Ground-state energy of a 2:1:1 mixture of point ions with Z = 1, 2 and 20 in 2 dimensions

Classical point ions of the species P, Q and R, with charges Z = 1, 2 and 20, fill a plane in the proportions 2:1:1. The pair energy is Z_i Z_j/r. A rigid background of charge density −1 neutralizes them, so a formula unit takes the area 24. Bound E₀, the infimum of the energy per formula unit P₂QR over all periodic arrangements, with any cell.

Bounds are rounded outwards (lower ones down, upper ones up). Gaps and other differences come from the printed bounds.

Write 1/r = ∫ exp(−τr²) dτ/√(πτ). Each Gaussian is nonnegative and so is its transform, so it contributes at least the larger of 0 and ½[24π/τ − 406], from the mean density and ΣZ² = 406, before the background removes the first term. They cross at τ = (12/203)π. Integrating gives Onsager's smearing bound, E₀ ≥ −2 × 406 × √(12/203) ≥ −197.5.

Neutral crystals can coexist as thick slabs, and their energies add. The table gives Ewald energies per particle. It has the pure crystals and the best compounds tried (overall or for this composition), whose free parameters are tuned within a range.
formula | structure type | if unmixed | change | value, at most
P | triangular | – | – | −1.96051
Q | triangular | – | – | −5.54517
R | triangular | – | – | −175.35386
P₂R | centred honeycomb | −59.75829 | −0.43 | −60.19156
Q₂R | double rows (b/a = 2.03) | −62.14807 | −0.49 | −62.63893
Q₂R | centred honeycomb | −62.14807 | −0.48 | −62.62848
P₄R | squares in squares | −36.63918 | −0.43 | −37.07096
Q₄R | squares in squares | −39.50691 | −0.46 | −39.97087
P₆R | triangles in triangles | −26.73099 | −0.44 | −27.16822
Q₆R | triangles in triangles | −29.80355 | −0.49 | −30.28880
The lowest combination with the right composition is (1/4) P₂R + (1/2) Q₂R + (1/4) P₆R, with E ≤ −186.646. Here P₂R is p6mm with a = 5.040, R at (0, 0), P at (1/3, 2/3). Here Q₂R is c2mm with a = 4.859 and b/a = 2.033, Q at (0, 0.303), R at (0, 0). Here P₆R is p6mm with a = 5.479, R at (0, 0), P at (0.416, 0.832).

More generally, replace each pair energy by a smooth h_ij(r) that is no larger. If the matrix of Fourier transforms ĥ_ij(k) is positive semidefinite, the sum of h over all pairs and self-pairs is a sum of squares over k, so keeping k = 0 alone gives E₀ ≥ [Σ n_i n_j ∫(h_ij − v_ij)/24 − Σ n_i h_ii(0)]/2, where n = 2, 1, 1 and v_ij is the true pair energy. A semidefinite program takes h_ij as a Gaussian-smoothed pair energy plus a polynomial in r² times a Gaussian, and interval arithmetic verifies it. Its dual is the relaxed optimum, a set of neighbour shells (uncertified, and counted only above 0.02 neighbours) that no crystal need have. The table has the nearest shell of the pairs with R. Gaps are relative to the size of the upper bound.
method | R around P | R around Q | R around R | lower bound | gap | seconds (per Gaussian width)
Gaussians | – | – | – | −197.5 | 5.8% | –
degree 3 | 2.84 at 3.04 | 5.2 at 3.42 | – | −187.089 | 0.24% | 0.4
degree 7 | 2.81 at 2.95 | 3.28 at 3.18 | 5.1 at 5.12 | −186.864 | 0.12% | 0.7
degree 15 | 2.66 at 2.93 | 3.31 at 3.19 | 3.19 at 4.94 | −186.823 | 0.095% | 1.5
degree 25 | 2.66 at 2.93 | 3.28 at 3.19 | 3.21 at 4.94 | −186.821 | 0.094% | 4.4
So −186.821 ≤ E₀ ≤ −186.646. For comparison, P₂R has 3 P around P at 2.91, 3 R around P at 2.91 and 6 R around R at 5.04; Q₂R has 2 Q around Q at 2.65, 1 R around Q at 2.99 and 2 R around R at 4.86; P₆R has 2 P around P at 1.36, 2 R around P at 2.85 and 6 R around R at 5.48.

Do the species mix? For one species with Z = 1 at density 1, the same method proves an energy ε of at least −1.9605158 per particle. By scaling, a fully separated state, whatever its crystals, has E ≥ Σ n Z^(3/2) ε ≥ −184.821, and the pure crystals above give E ≤ −184.820. The combination above is lower, so mixing saves between 1.825 and 2.001 per formula unit.